A sum of squares for a compass model in a field on a star with three arms

Each site has a spin ½ with Pauli matrices X, Y, Z, and a string is a product of these. Enclose the lowest eigenvalue E₀ of
  (a) H = X₁X₂ + Y₁Y₃ + Z₁Z₄ − 2X₁ − 2X₂ − 2X₃ − 2X₄
  (b) H = −X₁X₂ − Y₁Y₃ − 2Z₁Z₄ − 2X₁ − 2X₂ − X₃ − X₄

Bounds are rounded outwards (lower ones down, upper ones up). Unless stated otherwise, percentages come from the rounded numbers as printed.

(a) Giving each term its own lowest eigenvalue, E₀ ≥ −11. The aim is to write the energy as a constant plus squares A†A, whose means cannot be negative. In A†A, two strings with real coefficients leave a cross term only if they commute, and a relative factor i reverses that. Take
  A₁ = 10 − 5X₁ − 6X₂ − 2iY₁Z₃ + 2iZ₁Y₄
    A₁†A₁ = 169 − 100X₁ − 120X₂ + 60X₁X₂ − 20Z₁Z₃ − 20Y₁Y₄
  A₂ = 6 + 3Y₁Y₃ − 6X₃ + iZ₁Y₃
    A₂†A₂ = 82 + 36Y₁Y₃ − 72X₃ − 6X₁ + 12Z₁Z₃
  A₃ = 3 + 6Z₁Z₄ − X₁ − 6iZ₁Y₄
    A₃†A₃ = 82 + 36Z₁Z₄ − 6X₁ − 72X₄ + 12Y₁Y₄
Let W = 3A₁†A₁ + 5A₂†A₂ + 5A₃†A₃, and compare it with the energy term by term:
operator | coefficient in W | in 180H
X₁X₂ | 3·60 = 180 | 180
Y₁Y₃ | 5·36 = 180 | 180
Z₁Z₄ | 5·36 = 180 | 180
X₁ | 3·(−100) + 5·(−6) + 5·(−6) = −360 | −360
X₂ | 3·(−120) = −360 | −360
X₃ | 5·(−72) = −360 | −360
X₄ | 5·(−72) = −360 | −360
Z₁Z₃ | 3·(−20) + 5·12 = 0 | 0
Y₁Y₄ | 3·(−20) + 5·12 = 0 | 0
1 | 3·169 + 5·82 + 5·82 = 1327 | 0
So 180H = W − 1327. As ⟨W⟩ ≥ 0, E₀ ≥ −1327/180 ≥ −7.3723.

For an upper bound, start from the state with X₁ = X₂ = X₃ = X₄ = 1. With c = cos θ and s = sin θ, U = exp(iθG/2) has U†PU = cP + i·sPG if P anticommutes with G. Apply U in turn for
  G = Y₁Z₄, c₁ = 24/25, s₁ = −7/25
  G = Z₁Y₃, c₂ = 24/25, s₂ = 7/25
Only products of the fixed strings have nonzero means in the starting state, so ⟨X₁X₂⟩ = ⟨X₁⟩ = c₁c₂ = 576/625, ⟨Y₁Y₃⟩ = −c₁s₂ = −168/625, ⟨Z₁Z₄⟩ = s₁ = −7/25, ⟨X₂⟩ = 1, ⟨X₃⟩ = c₂ = 24/25, ⟨X₄⟩ = c₁ = 24/25. This gives ⟨H⟩ = 576/625 − 168/625 − 7/25 − 2·(576/625) − 2 − 2·(24/25) − 2·(24/25) = −7.3104.

Hence −7.3723 ≤ E₀ ≤ −7.3104, a gap of 0.85% of the trial energy's depth below the spectrum's mean (at 0). Numerically (uncertified) E₀ ≈ −7.3166, so the lower bound has 90% of the slack. Of the unrounded lower bound's slack in the ground state, in shares rounded to add up, the squares in turn hold 23%, 39%, 38%.

(b) Term by term, E₀ ≥ −10. Take
  A₁ = 3 − Y₁Y₃ − 3X₃
    A₁² = 19 − 6Y₁Y₃ − 18X₃
  A₂ = 3 − 3X₄ − iZ₁Y₄
    A₂†A₂ = 19 − 18X₄ − 6Z₁Z₄
  A₃ = 2 − 10Y₁Y₃ − 6iZ₁Y₃ − 3iZ₁X₂Y₃ + 5iX₁Y₃Z₄
    A₃†A₃ = 174 − 40Y₁Y₃ − 120X₁ − 60X₁X₂ − 100Z₁Z₄ + 36X₂
Let W = 10A₁² + 10A₂†A₂ + 3A₃†A₃:
operator | in W | in 180H
X₁X₂ | 3·(−60) = −180 | −180
Y₁Y₃ | 10·(−6) + 3·(−40) = −180 | −180
Z₁Z₄ | 10·(−6) + 3·(−100) = −360 | −360
X₁ | 3·(−120) = −360 | −360
X₂ | 3·36 = 108 | −360
X₃ | 10·(−18) = −180 | −180
X₄ | 10·(−18) = −180 | −180
1 | 10·19 + 10·19 + 3·174 = 902 | 0
So 180H = W − 902 − 468X₂. As ⟨W⟩ ≥ 0 and no string's mean exceeds 1 in size, E₀ ≥ (−902 − 468)/180 = −137/18 ≥ −7.6112.

For an upper bound, take these blocks side by side (unnormalized, with Z = 1 on ↑):
  5|↑↑↑⟩ + 3|↑↑↓⟩ + 6|↑↓↑⟩ + 4|↑↓↓⟩ + 4|↓↑↑⟩ + 6|↓↑↓⟩ + 3|↓↓↑⟩ + 5|↓↓↓⟩ on sites 1, 3 and 4, with ⟨X₁⟩ = 38/43, ⟨X₃⟩ = 42/43, ⟨X₄⟩ = 39/43, ⟨Y₁Y₃⟩ = 9/43, ⟨Z₁Z₄⟩ = 18/43
  |↑⟩ + |↓⟩ on site 2, with ⟨X₂⟩ = 1
A term's mean is the product of its parts' means in the blocks. This gives ⟨H⟩ = −38/43 − 9/43 − 2·(18/43) − 2·(38/43) − 2 − 42/43 − 39/43 = −326/43 ≤ −7.5813.

Hence −7.6112 ≤ E₀ ≤ −7.5813, a gap of 0.39% of the trial energy's depth below the spectrum's mean (at 0). Numerically E₀ ≈ −7.5826, so the lower bound has 96% of the slack. The squares hold 29%, 41%, 30%, and the leftover terms 0%.